Rydberg blockade on a 19-site patch of the square lattice, at detuning Δ = 4

19 atoms sit on a square grid of spacing 1 (dots are empty):
  .  .  1  .  .
  .  .  2  3  .
  4  5  6  7  .
  8  9 10 11 12
 13 14 15 16 17
  . 18 19  .  .
A radius of 1.6 blockades 50 pairs. No such pair may be doubly excited. In units of half the Rabi frequency, H = −Σ σˣᵢ − Δk on the allowed configurations, where k counts excited atoms and Δ = 4. Bound the lowest energy E₀.

Bounds, including those on Hψ/ψ, ⟨k⟩ and the cliques' levels, are rounded outwards (lower ones down, upper ones up) unless marked ≈. Widths come from the printed bounds.

Keeping the blockade only inside the cliques {1,2,3}, {4,5,8,9}, {6,7,10}, {11,12,16,17}, {13}, {14,15,18,19} enlarges the space, which can only lower the energy. Each clique is then a superatom whose drive grows as √size, with lowest level −(4 + √(16 + 4×4))/2 > −4.829, −(4 + √(16 + 4×3))/2 > −4.646 and −(4 + √(16 + 4×1))/2 > −4.237, so E₀ ≥ −3×4.829 − 2×4.646 − 4.237 = −28.016.

Off-diagonal elements are ≤ 0, so E₀ ≥ min Hψ/ψ for any ψ > 0 (Barta). The N(k) configurations with k excitations leave at most F(k) atoms free to be excited. Take ψ = 1.46ᵏ. Then Hψ/ψ (last column) is lowest for an excited set that leaves the most free:
k | N | such a set | its free atoms | F | −k/1.46 − 4k − 1.46F ≥
0 | 1 | {} | {1…19} | 19 | −27.74
1 | 19 | {1} | {4…19} | 16 | −28.05
2 | 121 | {1,4} | {6,7,10…19} | 12 | −26.89
3 | 320 | {1,4,13} | {6,7,10,11,12,15,16,17,19} | 9 | −27.2
4 | 346 | {1,4,13,19} | {6,7,10,11,12,17} | 6 | −27.5
5 | 129 | {1,4,13,17,19} | {6,7,10} | 3 | −27.81
6 | 14 | {1,4,6,12,13,15} | {} | 0 | −28.11
So this ψ gives E₀ ≥ −28.11. From above, ψ = 5.6ᵏ weights the rows by N×31.36ᵏ, mostly k = 4 (1.90%), k = 5 (22.26%) and k = 6 (75.77%). The unrounded weights give ⟨k⟩ ≥ 5.737, so E₀ ≤ −(4 + 2/5.6)⟨k⟩ ≤ −24.99.

Now let ψ be any function of k. Barta gives E₀ ≥ −27.88 if every ratio r(k) = ψ(k+1)/ψ(k) has F(k)r(k) ≤ 27.88 − 4k − k/r(k−1). Rounding each down:
  r(0) = 27.88/19 → 1.467
  r(1) = (27.88 − 4 − 1/1.467)/16 → 1.449
  r(2) = (27.88 − 8 − 2/1.449)/12 → 1.541
  r(3) = (27.88 − 12 − 3/1.541)/9 → 1.548
  r(4) = (27.88 − 16 − 4/1.548)/6 → 1.549
  r(5) = (27.88 − 20 − 5/1.549)/3 → 1.55
and finally 27.88 − 24 − 6/1.55 ≈ 0.0090 ≥ 0. This is a tridiagonal eigenproblem with squared off-diagonals (k+1)F(k) = 19, 32, 36, 36, 30, 18. Rayleigh's upper bound replaces F(k) by its mean (k+1)N(k+1)/N(k), giving 19, 2²×121/19 ≈ 25.5, 3²×320/121 ≈ 23.8, 4²×346/320 ≈ 17.3, 5²×129/346 ≈ 9.32, 6²×14/129 ≈ 3.91.

Barta's and Rayleigh's bounds, each optimized separately, with parameters counted after symmetry and widths relative to the 2.1655 that driving provably gains below −24:
  ψ(k), from the two tridiagonal eigenvalues (6 parameters): [−27.8748, −25.0302], 131%
  a factor per excited atom (19 parameters, 0.2 s): [−27.0345, −26.0848], 44%
  × a function of k (24 parameters): [−26.8545, −26.0851], 36%
  × a factor per free atom (40 parameters, 0.5 s): [−26.3161, −26.1518], 7.6%
  × pair factors at distance 2 in the blockade graph (95 parameters, 1 s): [−26.2611, −26.1540], 4.9%
  eigenvector (all 950 configurations): [−26.1656, −26.1655]

With 95 parameters, the ψ found by minimizing ⟨H⟩ has min Hψ/ψ ≈ −30.31, while Barta's best ψ has ⟨H⟩ ≈ −26.12.

Eigenvectors also give E₀ ≥ −24.7873 at Δ = 3.75 and −27.5556 at 4.25. By concavity in Δ, the ground state's ⟨k⟩ lies between 4(26.1655 − 24.7873) = 5.5128 and 4(27.5556 − 26.1655) = 5.5604. So a measurement finds one of the 14 maximum independent sets with probability ≥ ⟨k⟩ − 5 ≥ 0.5128 (numerically 0.62).